Bound states of a network with twelve attractive vertices and two leads

The wires are AB, BC, BD, CE, CN, DK, EF, FG, FH, GI, GJ, HL, IK, IL, KM, MN of length 1. Half-infinite leads start at F and G. A continuous ψ has the energy ∫ψ′² + Σαψ(vertex)², with α = −2 at F and M; α = −1 at B, D, E, G, H, I, J, K, L and N; α = 0 at A and C. Count the levels λ = −κ² below the continuum, and bound them.

Bounds on λ and κ are rounded outwards (lower ones down, upper ones up), and for the supersolution κ coth κℓ is rounded down and κ/sinh κℓ up. Percentages and factors come from the printed bounds, and are rounded up.

For given vertex values, named after the vertices, the least energy is approached with ψ linear on the wires and nearly constant on the leads:

A² + 2B² + 3C² + D² + E² + F² + 2G² + H² + 2I² + 2K² + L² + N² − 2AB − 2BC − 2BD − 2CE − 2CN − 2DK − 2EF − 2FG − 2FH − 2GI − 2GJ − 2HL − 2IK − 2IL − 2KM − 2MN
= (A − B)² + (B − C − D)² + (E − C − F)² + (H − F − L)² + (N − C − M)² − (M + C + K)² + (C − D − F + K)² − (D + F)² + 2(K + F/2 − I/2)² − (3/2)(F + 2G/3 − I/3 + 2L/3)² + (5/3)(I − 4G/5 − 4L/5)² − (2/5)(L + G)² + 2(G − J/2)² − (1/2)J².

With five negative squares, there are exactly five negative levels.

Cutting every wire at its midpoint lowers all levels, and forcing ψ = 0 at a vertex's neighbours raises the lowest. Either way, each attractive vertex is left at the centre of a star, whose κ solves one equation.

vertex | cut star | pinned star
B, I, K | κ[3 tanh(κ/2)] = 1, κ ≤ 0.84 | unbound: Σ1/ℓ = 3 ≥ 1
D, E, H, L, N | κ[2 tanh(κ/2)] = 1, κ ≤ 1.044 | unbound: Σ1/ℓ = 2 ≥ 1
F | κ[1 + 3 tanh(κ/2)] = 2, κ ≤ 0.889 | unbound: Σ1/ℓ = 3 ≥ 2
G | κ[1 + 3 tanh(κ/2)] = 1, κ ≤ 0.553 | unbound: Σ1/ℓ = 3 ≥ 1
J | κ[tanh(κ/2)] = 1, κ ≤ 1.544 | unbound: Σ1/ℓ = 1 ≥ 1
M | κ[2 tanh(κ/2)] = 2, κ ≤ 1.544 | unbound: Σ1/ℓ = 2 ≥ 2

So λ₁ ≥ −2.39. No pinned star binds, though the network does.

For given vertex values, the least energy plus κ²∫ψ² is a quadratic form. Its matrix Q has the diagonal α + κ×(leads) + Σκ coth κℓ and the off-diagonals −κ/sinh κℓ. At κ = 1.11, (κ coth κℓ, κ/sinh κℓ) is (1.380, 0.821) for ℓ = 1. Rounded down and applied to (5, 8, 9, 14, 7, 5, 5, 6, 9, 11, 20, 7, 53, 29), Q gives

A: 1.380×5 − 0.821×8 = 0.332
B: 3.140×8 − 0.821×(5 + 9 + 14) = 2.132
C: 4.140×9 − 0.821×(8 + 7 + 29) = 1.136
D: 1.760×14 − 0.821×(8 + 20) = 1.652
E: 1.760×7 − 0.821×(9 + 5) = 0.826
F: 3.250×5 − 0.821×(7 + 5 + 6) = 1.472
G: 4.250×5 − 0.821×(5 + 9 + 11) = 0.725
H: 1.760×6 − 0.821×(5 + 7) = 0.708
I: 3.140×9 − 0.821×(5 + 20 + 7) = 1.988
J: 0.380×11 − 0.821×5 = 0.075
K: 3.140×20 − 0.821×(14 + 9 + 53) = 0.404
L: 1.760×7 − 0.821×(6 + 9) = 0.005
M: 0.760×53 − 0.821×(20 + 29) = 0.051
N: 1.760×29 − 0.821×(9 + 53) = 0.138

Such a positive vector with no negative row (a supersolution) makes Q positive semidefinite, so λ₁ ≥ −1.2321. In general Q has one negative pivot for each level below −κ². Take the pivots from A to N.

At κ = 1.099 they are 1.37, 2.63, 3.86, 1.47, 1.57, 2.79, 3.98, 1.49, 2.95, 0.191, 2.41, 0.985, 0.458, 0.0050, and at 1.098 the negative one is N's −0.0046, so −1.2079 ≤ λ₁ ≤ −1.2056.
At κ = 0.936 they are 1.28, 2.24, 3.49, 1.18, 1.33, 2.20, 3.42, 1.18, 2.60, 0.030, 1.68, −0.421, 0.428, 0.034, and at 0.935 the negative ones are L's −0.47 and N's −0.083, so −0.8761 ≤ λ₂ ≤ −0.8742.
At κ = 0.681 they are 1.15, 1.70, 2.95, 0.710, 0.973, 1.25, 2.44, 0.419, 1.94, −0.501, 0.878, −0.164, 0.219, 0.147, and at 0.68 the negative ones are J's −0.51, L's −0.17 and N's −0.22, so −0.4638 ≤ λ₃ ≤ −0.4624.
At κ = 0.421 they are 1.06, 1.28, 2.44, 0.162, 0.203, −3.05, 2.90, 1.39, 1.84, −0.334, −0.963, 1.94, 0.130, 0.011, and at 0.42 the negative ones are F's −3.3, J's −0.34, K's −0.99 and N's −0.040, so −0.17725 ≤ λ₄ ≤ −0.17640.
At κ = 0.262 they are 1.02, 1.11, 2.19, −0.185, 1.45, 0.655, 0.839, −3.10, 1.90, −0.160, 12.1, 0.264, −0.869, 0.00076, and at 0.261 the negative ones are D's −0.19, H's −3.2, J's −0.16, M's −0.88 and N's −0.0074, so −0.06865 ≤ λ₅ ≤ −0.06812.

Against those upper bounds, κ² of the deepest cut stars overstates the binding energies by at most 98%, a factor of 2.8, a factor of 2.4, a factor of 6.2 and a factor of 17, and the supersolution, with κ set just above the numerical ground state's, overstates the first by at most 2.2%.

With R the inverse of the zero-energy form's matrix, changing one α by −1/Rᵥᵥ makes that form singular, and a level passes through zero.

vertex | α | Rᵥᵥ | the count becomes
A | 0 | −1/2 | 4 for α ≥ 2
B | −1 | −3/2 | 4 for α ≥ −1/3
C | 0 | −1/2 | 4 for α ≥ 2
D | −1 | −2 | 4 for α ≥ −1/2
E | −1 | −5/2 | 4 for α ≥ −3/5
F | −2 | −1 | 4 for α ≥ −1
G | −1 | 0 | 5 for every α
H | −1 | −1/2 | 4 for α ≥ 1
I | −1 | −1 | 4 for α ≥ 0
J | −1 | −2 | 4 for α ≥ −1/2
K | −1 | −1/2 | 4 for α ≥ 1
L | −1 | −5/2 | 4 for α ≥ −3/5
M | −2 | −1 | 4 for α ≥ −1
N | −1 | −1/2 | 4 for α ≥ 1